Rydberg blockade on a 10-site patch of the square lattice, at detuning Δ = 3

10 atoms sit on a square grid of spacing 1 (dots are empty):
  1  .  .
  2  3  4
  5  6  .
  7  8  9
 10  .  .
A radius of 1.2 blockades 11 pairs: 1–2, 2–3, 2–5, 3–4, 3–6, 5–6, 5–7, 6–8, 7–8, 7–10, 8–9. No such pair may be doubly excited. In units of half the Rabi frequency, H = −Σ σˣᵢ − Δk on the allowed configurations, where k counts excited atoms and Δ = 3. Bound the lowest energy E₀.

Bounds, including those on Hψ/ψ, ⟨k⟩ and the cliques' levels, are rounded outwards (lower ones down, upper ones up) unless marked ≈. Widths come from the printed bounds.

Keeping the blockade only inside the cliques {1,2}, {3,4}, {5,6}, {7,10}, {8,9} enlarges the space, which can only lower the energy. Each clique is then a superatom whose drive grows as √size, with lowest level −(3 + √(9 + 4×2))/2 > −3.562, so E₀ ≥ −5×3.562 = −17.81.

Off-diagonal elements are ≤ 0, so E₀ ≥ min Hψ/ψ for any ψ > 0 (Barta). The N(k) configurations with k excitations leave at most F(k) atoms free to be excited. Take ψ = 1.78ᵏ. Then Hψ/ψ (last column) is lowest for an excited set that leaves the most free:
k | N | such a set | its free atoms | F | −k/1.78 − 3k − 1.78F ≥
0 | 1 | {} | {1…10} | 10 | −17.8
1 | 10 | {1} | {3…10} | 8 | −17.81
2 | 34 | {1,4} | {5…10} | 6 | −17.81
3 | 50 | {1,4,9} | {5,6,7,10} | 4 | −17.81
4 | 33 | {1,3,5,10} | {8,9} | 2 | −17.81
5 | 8 | {1,3,5,8,10} | {} | 0 | −17.81
So this ψ gives E₀ ≥ −17.81. From above, ψ = 2.6ᵏ weights the rows by N×6.76ᵏ ≈ 1, 67.6, 1554, 15,446, 68,913, 112,934. The unrounded weights give ⟨k⟩ ≥ 4.4734, so E₀ ≤ −(3 + 2/2.6)⟨k⟩ ≤ −16.86.

Now let ψ be any function of k. Barta gives E₀ ≥ −17.81 if every ratio r(k) = ψ(k+1)/ψ(k) has F(k)r(k) ≤ 17.81 − 3k − k/r(k−1). Rounding each down:
  r(0) = 17.81/10 → 1.781
  r(1) = (17.81 − 3 − 1/1.781)/8 → 1.781
  r(2) = (17.81 − 6 − 2/1.781)/6 → 1.781
  r(3) = (17.81 − 9 − 3/1.781)/4 → 1.781
  r(4) = (17.81 − 12 − 4/1.781)/2 → 1.782
and finally 17.81 − 15 − 5/1.782 ≈ 0.0042 ≥ 0. This is a tridiagonal eigenproblem with squared off-diagonals (k+1)F(k) = 10, 16, 18, 16, 10. Rayleigh's upper bound replaces F(k) by its mean (k+1)N(k+1)/N(k), giving 10, 2²×34/10 ≈ 13.6, 3²×50/34 ≈ 13.2, 4²×33/50 ≈ 10.6, 5²×8/33 ≈ 6.06.

Barta's and Rayleigh's bounds, each optimized separately, with parameters counted after symmetry and widths relative to the 2.1484 that driving provably gains below −15:
  ψ(k), from the two tridiagonal eigenvalues (5 parameters): [−17.8078, −16.8664], 44%
  a factor per excited atom (3 parameters): [−17.8078, −17.0441], 36%
  × a function of k (7 parameters): [−17.7841, −17.0455], 34%
  × a factor per free atom (9 parameters): [−17.3188, −17.1364], 8.5%
  × pair factors at distance 2 in the blockade graph (13 parameters): [−17.2530, −17.1383], 5.3%
  eigenvector (all 136 configurations): [−17.1485, −17.1484]

With 13 parameters, the ψ found by minimizing ⟨H⟩ has min Hψ/ψ ≈ −20.57, while Barta's best ψ has ⟨H⟩ ≈ −17.12.

Eigenvectors also give E₀ ≥ −16.0484 at Δ = 2.75 and −18.2654 at 3.25. By concavity in Δ, the ground state's ⟨k⟩ lies between 4(17.1484 − 16.0484) = 4.4 and 4(18.2654 − 17.1484) = 4.468. So a measurement finds one of the 8 maximum independent sets with probability ≥ ⟨k⟩ − 4 ≥ 0.4 (numerically 0.55).